Choosing moments to bound the energy of 2,2′-bithiophene in the Pariser–Parr–Pople model

The molecule is C₈H₆S₂, with the SMILES c1csc(-c2cccs2)c1. Its 10 heavy atoms, numbered in that order, have one π orbital each, and the 11 bonds are 1–2–…–9, 1–10, 4–10 and 5–9. The Hamiltonian is H = −t Σ hᵢⱼ + Σ εᵢnᵢ + U Σ nᵢ↑nᵢ↓ + Σ Vᵢⱼ(nᵢ − zᵢ)(nⱼ − zⱼ), where hᵢⱼ = Σσ (c†ᵢσ cⱼσ + h.c.) hops along a bond. Here t = 2.4 eV and U = 11.13 eV. The site energy εᵢ is −8 eV on sulfurs 3 and 9, and 0 elsewhere. The core charge zᵢ is 2 on atoms 3 and 9, and 1 elsewhere. The geometry is idealized as flat, with bonds of 1.4 Å, regular rings and radial bonds from the rings; 3–4–5–6 is trans. The last sum has each pair of atoms once. At r Å apart, Vᵢⱼ is the Mataga–Nishimoto form U/(1 + Ur/14.4) rounded to 0.01 eV, which at the shortest distances gives 5.35 eV at 1.40 Å, 4.05 eV at 2.265 Å and 3.80 eV at 2.495 Å.

E₀ is the lowest energy of this finite lattice model with 12 π electrons. Which of 10 families of constraints raise a lower bound on it most?

Bounds are rounded outwards (lower ones down, upper ones up), and in the table of candidates, shares between 1.5% and 2% are rounded down. Unless stated otherwise, gaps and percentages come from the printed numbers.

The Hückel levels are −9.562, −9.221, −3.732, −3.284, −2.400, −0.800, 1.590, 3.076, 3.703 and 4.630 eV, so 12 free electrons close a shell below a gap of 2.390 eV, at a total of −58.00 eV. With the interaction, the best determinant found gives E₀ ≤ −28.050 eV, and a Lanczos vector of spin 0 over 44,100 determinants gives E₀ ≤ −30.012 eV. Their difference, 1.962 eV, serves as the correlation energy.

A ground state makes the matrix ⟨A†B⟩ positive semidefinite for A, B in any list of operators, and has ⟨A†(Σnᵢ − 12)⟩ = 0, so the least ⟨H⟩ under these conditions is a lower bound. The first list has 1, cᵢσ, nᵢ, nᵢ↑nᵢ↓, cᵢ↑cᵢ↓, the spins Sᵢ and their adjoints. Averaging over spin rotations and the symmetry (1↔7, 2↔8, 3↔9, 4↔5, 6↔10) leaves 180 unknown moments, and the bound is −38.845 eV. No state has the optimal moments found. They make atom 6 empty, single and double with probabilities p₀ = 0.000, p₁ = 0.942 and p₂ = 0.058, for which Cauchy–Schwarz limits √(⟨h₅₆⟩² + ⟨h₆₇⟩²) to √(8p₁)(√p₀ + √p₂) = 0.66, yet they have √(1.328² + 1.280²) = 1.84.

At atom 4 the equations of motion are
  [c₄↑, H] = −2.4c₃↑ − 2.4c₅↑ − 2.4c₁₀↑ + 11.13n₄↓c₄↑ + φc₄↑,
  [n₄↓c₄↑, H] = 11.13n₄↓c₄↑ + φn₄↓c₄↑ − 2.4(n₄↓c₃↑ − S⁻₄c₃↓ + c†₃↓c₄↑c₄↓) − 2.4(n₄↓c₅↑ − S⁻₄c₅↓ + c†₅↓c₄↑c₄↓) − 2.4(n₄↓c₁₀↑ − S⁻₄c₁₀↓ + c†₁₀↓c₄↑c₄↓),
where φ = 5.35(n₃ − 2) + 5.35(n₅ − 1) + 5.35(n₁₀ − 1) + 4.05(n₁ − 1) + … is the potential of the other atoms.
They suggest some of these 10 candidates, each taken together with adjoints, spin-rotated images and i ↔ j:
- Hubbard operators: nᵢ↓cᵢ↑ on the 10 atoms
- bond hops: c†ᵢσ cⱼσ′ on the 11 bonds
- bond pairs: cᵢσ cⱼσ′ on the 11 bonds
- spin-dressed electrons: Sᶻᵢcⱼ↑ + S⁻ᵢcⱼ↓ on the 11 bonds
- pair-dressed holes: c†ⱼ↓cᵢ↑cᵢ↓ on the 11 bonds
- exchange operators: Sᵢ·Sⱼ on the 11 bonds
- spin twists: Sᵢ×Sⱼ on the 11 bonds
- distant spin dressings: Sᶻᵢcₖ↑ + S⁻ᵢcₖ↓ on the 14 pairs i, k two bonds apart
- distant charge dressings: nᵢcₖ↑ on the 14 pairs i, k two bonds apart
- two-site density matrices: ρ ⪰ 0 on the 11 bonds

Each round tries every candidate left. The table gives the share of the remaining gap that it closes, and the best is kept. A row ends when its family is kept. We stop after six rounds. Figures for sets whose bounds aren't printed use unrounded values.

candidate | round 1 | round 2 | round 3 | round 4 | round 5 | round 6
Hubbard operators | 69% | 28%
bond hops | 82%
bond pairs | 39% | 16% | 10% | 15% | 2% | 2%
spin-dressed electrons | 0% | 21% | 29%
pair-dressed holes | 41% | 10% | 12% | 31%
exchange operators | 0% | 5% | 3% | 3% | 5% | 8%
spin twists | 0% | 0.2% | 3% | 1.9% | 2% | 1.7%
distant spin dressings | 0% | 6% | 18% | 11% | 22% | 28%
distant charge dressings | 10% | 3% | 15% | 27% | 33%
two-site density matrices | 30% | 1% | 2% | 12% | 0.1% | 0.1%

round | added | moments | largest block | seconds for the kept set | E₀ ≥ | gap/correlation energy
1 | bond hops | 436 | 21 | 0.1 | −31.631 | 83%
2 | Hubbard operators | 495 | 21 | 0.2 | −31.179 | 59%
3 | spin-dressed electrons | 758 | 21 | 0.3 | −30.844 | 42%
4 | pair-dressed holes | 1192 | 32 | 0.8 | −30.586 | 29%
5 | distant charge dressings | 2017 | 46 | 2.6 | −30.396 | 20%
6 | distant spin dressings | 2949 | 60 | 7.5 | −30.288 | 14%

The spin-dressed electrons work together with the bond hops: they raise the bound by under 0.001 eV in round 1, but by 0.347 eV in round 2. Once the bond hops are in, the gain from Hubbard operators falls from 6.065 eV to 0.452 eV. Leaving one family out of the final set multiplies its gap by 3.2 (bond hops), 2.2 (Hubbard operators), 1.96 (spin-dressed electrons), 1.66 (pair-dressed holes), 1.63 (distant charge dressings) and 1.39 (distant spin dressings).

Here are some uncertified moments of the optima found, beside the symmetry-averaged trial state's. Some spin correlations are left out.

moment | round 1 | round 2 | round 6 | trial state
⟨n₁⟩ | 1.098 | 1.090 | 1.096 | 1.095
⟨n₂⟩ | 1.172 | 1.164 | 1.160 | 1.160
⟨n₃⟩ | 1.492 | 1.499 | 1.502 | 1.504
⟨n₄⟩ | 1.141 | 1.149 | 1.145 | 1.145
⟨n₆⟩ | 1.097 | 1.098 | 1.097 | 1.096
⟨n₁↑n₁↓⟩ | 0.197 | 0.201 | 0.222 | 0.226
⟨n₂↑n₂↓⟩ | 0.247 | 0.246 | 0.262 | 0.266
⟨n₃↑n₃↓⟩ | 0.516 | 0.524 | 0.533 | 0.538
⟨n₄↑n₄↓⟩ | 0.228 | 0.257 | 0.265 | 0.267
⟨n₆↑n₆↓⟩ | 0.190 | 0.201 | 0.219 | 0.226
⟨h₁₂⟩ | 1.248 | 1.254 | 1.294 | 1.317
⟨h₁,₁₀⟩ | 1.198 | 1.207 | 1.186 | 1.180
⟨h₂₃⟩ | 1.059 | 1.043 | 1.048 | 1.053
⟨h₃₄⟩ | 1.022 | 1.000 | 1.003 | 1.015
⟨h₄₅⟩ | 0.853 | 0.813 | 0.690 | 0.618
⟨h₄,₁₀⟩ | 1.167 | 1.173 | 1.226 | 1.262
⟨S₁·S₂⟩ | – | – | −0.273 | −0.275
⟨S₁·S₁₀⟩ | – | – | −0.232 | −0.221
⟨S₂·S₃⟩ | – | – | −0.140 | −0.136
⟨S₃·S₄⟩ | – | – | −0.127 | −0.125
⟨S₄·S₅⟩ | – | – | −0.079 | −0.057
⟨S₄·S₁₀⟩ | – | – | −0.244 | −0.250

With the multipliers checked in interval arithmetic, the families kept give −30.288 ≤ E₀ ≤ −30.012 eV.